Cutting a C₁₃H₁₃ radical with one hexagon into fragments: lower bounds in the Hubbard model

The molecule is C₁₃H₁₃, with the SMILES [CH2]c1ccc(C(=C)C=C)cc1C=C. Its 13 carbons, numbered in that order, have one π orbital each, and the 13 bonds are 1–2–…–7, 8–9, 10–11–12–13, 2–11, 5–10 and 6–8. The Hamiltonian is H = −t Σ hᵢⱼ + U Σ nᵢ↑nᵢ↓, where hᵢⱼ = Σσ (c†ᵢσ cⱼσ + h.c.) hops along a bond. Here t = 1 and U = 4, so energies are in units of t.

We bound E₀, the lowest energy of this finite lattice model with 13 π electrons, using interacting pieces of at most six atoms.

Bounds are rounded outwards (lower ones down, upper ones up, after a tiny safety margin that can shift even round values). Gaps and percentages come from the printed numbers.

From above, the best determinant found gives −6.008 and a matrix-product state of bond dimension 200 gives E₀ ≤ −7.402, with a hopping energy of −12.5. For a lower bound, put xᵢ = nᵢ − 1 and qᵢ = xᵢ²/2. Since Σxᵢ = 0, the on-site terms equal 4Σqᵢ. If H is cut into pieces, E₀ is at least the sum of their lowest eigenvalues, each taken over all electron numbers N and spins S (Anderson's bound).

Start with the bonds. Each term is shared equally among those of the 13 pieces that contain it. Like pieces share a row.

piece | how many | N, S | energy ≥
−h₁₂ + 4q₁ + (4/3)q₂ | 2 | 2, 0 | −1.07037
−h₂₃ + (4/3)q₂ + 2q₃ | 6 | 2, 0 | −1.33334
−h₂,₁₁ + (4/3)(q₂ + q₁₁) | 2 | 2, 0 | −1.44152
−h₃₄ + 2(q₃ + q₄) | 1 | 2, 0 | −1.23607
−h₈₉ + 2q₈ + 4q₉ | 2 | 2, 0 | −1.00001

So E₀ ≥ −2×1.07037 − 6×1.33334 − 2×1.44152 − 1.23607 − 2×1.00001 = −16.25991. The pieces' ground states disagree: ⟨q₂⟩ is 0.111 in {1, 2} but 0.171 in {2, 11} (the trial state has 0.127). Moving a little of a term to the piece where it contributes the higher energy raises the sum.

The next table tunes the shares, then adds a free-electron piece that spans the whole graph (its minimum is −Σ|one-electron levels|), and then lets overlapping pieces trade terms Sᵢ·Sⱼ, xᵢxⱼ and longer hops that cancel in the sum. A piece that lies inside a larger one is dropped. A linking piece is a bond that those rings miss, with its neighbours if that makes at most six.

pieces | how many | atoms in each | equal | tuned | free piece | trades | gap/hopping energy | seconds
bonds | 13 | 2 | −16.26 | −16.07 | −12.57 | −12.57 | 41% | 1.4
stars (an atom and its neighbours) | 9 | 3–4 | −9.74 | −8.40 | −8.40 | −8.38 | 7.8% | 2.4
connected triples | 17 | 3 | −11.02 | −9.74 | −9.65 | −9.60 | 18% | 4.1
hexagons with linking pieces | 5 | 4–6 | −9.14 | −8.06 | −8.06 | −7.95 | 4.4% | 11
connected sets of four | 25 | 4 | −10.86 | −8.35 | −8.35 | −8.16 | 6.1% | 16
bonds with all their neighbours | 9 | 4–6 | −9.58 | −8.07 | −8.07 | −7.92 | 4.1% | 18

For the bonds with all their neighbours, the three steps remove 69%, 0% and 7% of the equal shares' gap.

Here is a whole certificate on the hexagons with linking pieces, with the shares from the column “tuned” rounded. A piece's slack is its mean in the trial state less its bound.

piece | copies | N, S | energy ≥ | slack
−h₁₂ − 0.6h₂₃ − 0.55h₂,₁₁ + 4q₁ + 4.25q₂ + 0.15q₃ − 0.1q₁₁ | 1 | 3, 1/2 or 5, 1/2 | −1.295 | 0.126
−0.4h₂₃ + 0.05h₂,₁₁ − h₃₄ − 0.7h₄₅ − 0.65h₅,₁₀ − 0.35h₁₀,₁₁ − 0.15q₂ + 3.85q₃ + 3.9q₄ + 1.45q₅ + 3q₁₀ − 0.05q₁₁ | 1 | 6, 0 | −1.958 | 0.201
−0.5h₂,₁₁ − 0.65h₁₀,₁₁ − (h₁₁,₁₂ + h₁₂,₁₃) − 0.1q₂ + 0.85q₁₀ + 4.15q₁₁ + 4(q₁₂ + q₁₃) | 1 | 5, 1/2 | −1.957 | 0.168
−0.3h₄₅ − 0.7h₅₆ − 0.35h₅,₁₀ − 0.55h₆₇ − 0.2h₆₈ + 0.1q₄ + 2.65q₅ + 2.1q₆ + 2.15q₇ − 0.05q₈ + 0.15q₁₀ | 1 | 5, 1/2 or 7, 1/2 | −1.273 | 0.147
−0.3h₅₆ − 0.45h₆₇ − 0.8h₆₈ − h₈₉ − 0.1q₅ + 1.9q₆ + 1.85q₇ + 4.05q₈ + 4q₉ | 1 | 5, 1/2 | −1.595 | 0.034

So E₀ ≥ −1.295 − 1.958 − 1.957 − 1.273 − 1.595 = −8.078. The slacks add up to 0.676, which is this certificate's gap, and 30% of that lies in the piece on {2, 3, 4, 5, 10, 11}. The best entry in the table of all the cuts gives −7.92 ≤ E₀ ≤ −7.402.